Lowest energy at 4 flux quanta per cell in a rectangular lattice with plane group p2gg

A spinless charge in the infinite plane has H = (−i∇ − A)² + V, with

V = −0.8 C₁ − 0.5 C₂
C₁ = cos x cos y
C₂ = sin 2x sin y

The coordinates are the phases bᵢ·r of the cell's reciprocal basis, so ∇² = ∂x² + 0.75∂y², with energies in units of ħ²b₁²/2m. Reciprocal vectors G = (h, j) have integer entries, and |G|² = h² + 0.75j². Lengths are in units of 1/b₁. The field B = curl A is uniform, and B times the cell's area is 2π × 4. Bound the bottom E₀ of the spectrum.

Bounds are rounded outwards (lower ones down, upper ones up) unless marked ≈, and the factors exp(−X/2) and √(1 − exp(−X)) below are rounded up. Percentages come from the printed numbers.

The cell's area is 4π²/√0.75, so B ≈ 0.5513289, and without V the Landau levels are (2n + 1)B. Term by term V ≥ −(0.8×1 + 0.5×1) = −1.3, and subdividing the cell proves V ≥ v = −0.821. Hence E₀ ≥ B + v ≥ −0.270. By the diamagnetic inequality, E₀ is also at least its value with no field, which plane waves put above −0.102. To mix the two, let K = (−i∇ − A)² ≥ B and write H = 0.7K + (0.3K + V). The bracket is at least the bottom of −0.3∇² + V, which plane waves put above −0.282. So E₀ ≥ 0.7B − 0.282 ≥ 0.103, better than either.

Let P project on the lowest Landau level. It turns a wave exp(iG·r) into exp(−X/2) times a unitary, with X = |G|²/2B. These are the waves of V and V²:

wave | G² | sum of coefficients' sizes ≤ | X | exp(−X/2) ≤
C₁ | 1.75 | 1 | 1.587 | 0.453
C₂ | 4.75 | 1 | 4.308 | 0.117
C₃ = cos 2y | 3 | 1 | 2.72 | 0.257
C₄ = cos 2x | 4 | 1 | 3.628 | 0.164
C₅ = sin x sin 2y | 4 | 1 | 3.628 | 0.164
C₆ = cos 2x cos 2y | 7 | 1 | 6.35 | 0.042
C₇ = sin 3x sin 2y | 12 | 1 | 10.9 | 0.005
C₈ = cos 4x | 16 | 1 | 14.5 | 0.001
C₉ = cos 4x cos 2y | 19 | 1 | 17.2 | 0.001

So ‖PVP‖ ≤ 0.8×0.453 + 0.5×0.117 = 0.4209. Each wave leaks out of the level with amplitude √(1 − exp(−X)), so the squared coupling to higher levels is at most (0.8×0.892 + 0.5×0.994)² ≤ 1.466. It's also at most ‖PV²P‖, and
V² = 0.2225 + 0.0975 C₃ + 0.16 C₄ + 0.2 C₅ + 0.16 C₆ + 0.2 C₇ − 0.0625 C₈ + 0.0625 C₉
makes that at most 0.2225 + 0.0975×0.257 + 0.16×0.164 + 0.2×0.164 + 0.16×0.042 + 0.2×0.005 + 0.0625×0.001 + 0.0625×0.001 ≤ 0.315. The two blocks of H are at least B − 0.4209 ≥ 0.1304 and 3B + v ≥ 0.8329. The 2×2 matrix with that diagonal and squared coupling 0.315 gives E₀ ≥ −0.181, which is no improvement. From above, the level's Gaussian state damps each wave by exp(−X). Centred at (0, 0)π, where C₁ ≈ 1.00 and C₂ ≈ 0, it gives E₀ ≤ 0.388.

The unitaries for (1, 0) and (0, 1) commute up to exp(±2πi × 1/4), so they reduce to 4×4 clock and shift matrices, times phases exp(iθ₁) and exp(iθ₂). Now let P keep N levels. At each θ, Ritz's method gives an upper bound. Any E < (2N + 1)B + v is a lower one if no eigenvalue falls below it on subtracting [PV²P − (PVP)²]/[(2N + 1)B + v − E] (Schur). The best state's energy is stationary in θ, so a grid of half-spacing δ misses it by at most ½Σ|V(G)|(|h| + |j|)²δ² ≈ 3.85δ², an allowance that the lower bounds include.

N | (2N + 1)B + v | E₀ ≥ | E₀ ≤ | width/(B − E₀) | allowance for θ | time
1 | 0.83 | 0.079 | 0.290 | 67% | 0.00081 | 0.8 s
2 | 1.94 | 0.198 | 0.287 | 28% | 0.00081 | 0.6 s
4 | 4.14 | 0.233 | 0.248 | 4.8% | 9.0×10⁻⁵ | 1.1 s
8 | 8.55 | 0.23782 | 0.23876 | 0.30% | 9.0×10⁻⁵ | 1.3 s
20 | 21.78 | 0.237954 | 0.238046 | 0.029% | 9.0×10⁻⁵ | 4.5 s

So 0.237954 ≤ E₀ ≤ 0.238046, and the lattice lowers the energy by between 0.313282 and 0.313375. The lowest level's upper bound alone finds 83% of the proved 0.313282. At other fields:

flux quanta | B | E₀ | B − E₀
0 | 0 | [−0.102, −0.101] | [0.101, 0.102]
2 | 0.2757 | [0.045, 0.047] | [0.228, 0.231]
4 | 0.5513289 | [0.237954, 0.238046] | [0.313282, 0.313375]
8 | 1.1027 | [0.668, 0.670] | [0.432, 0.435]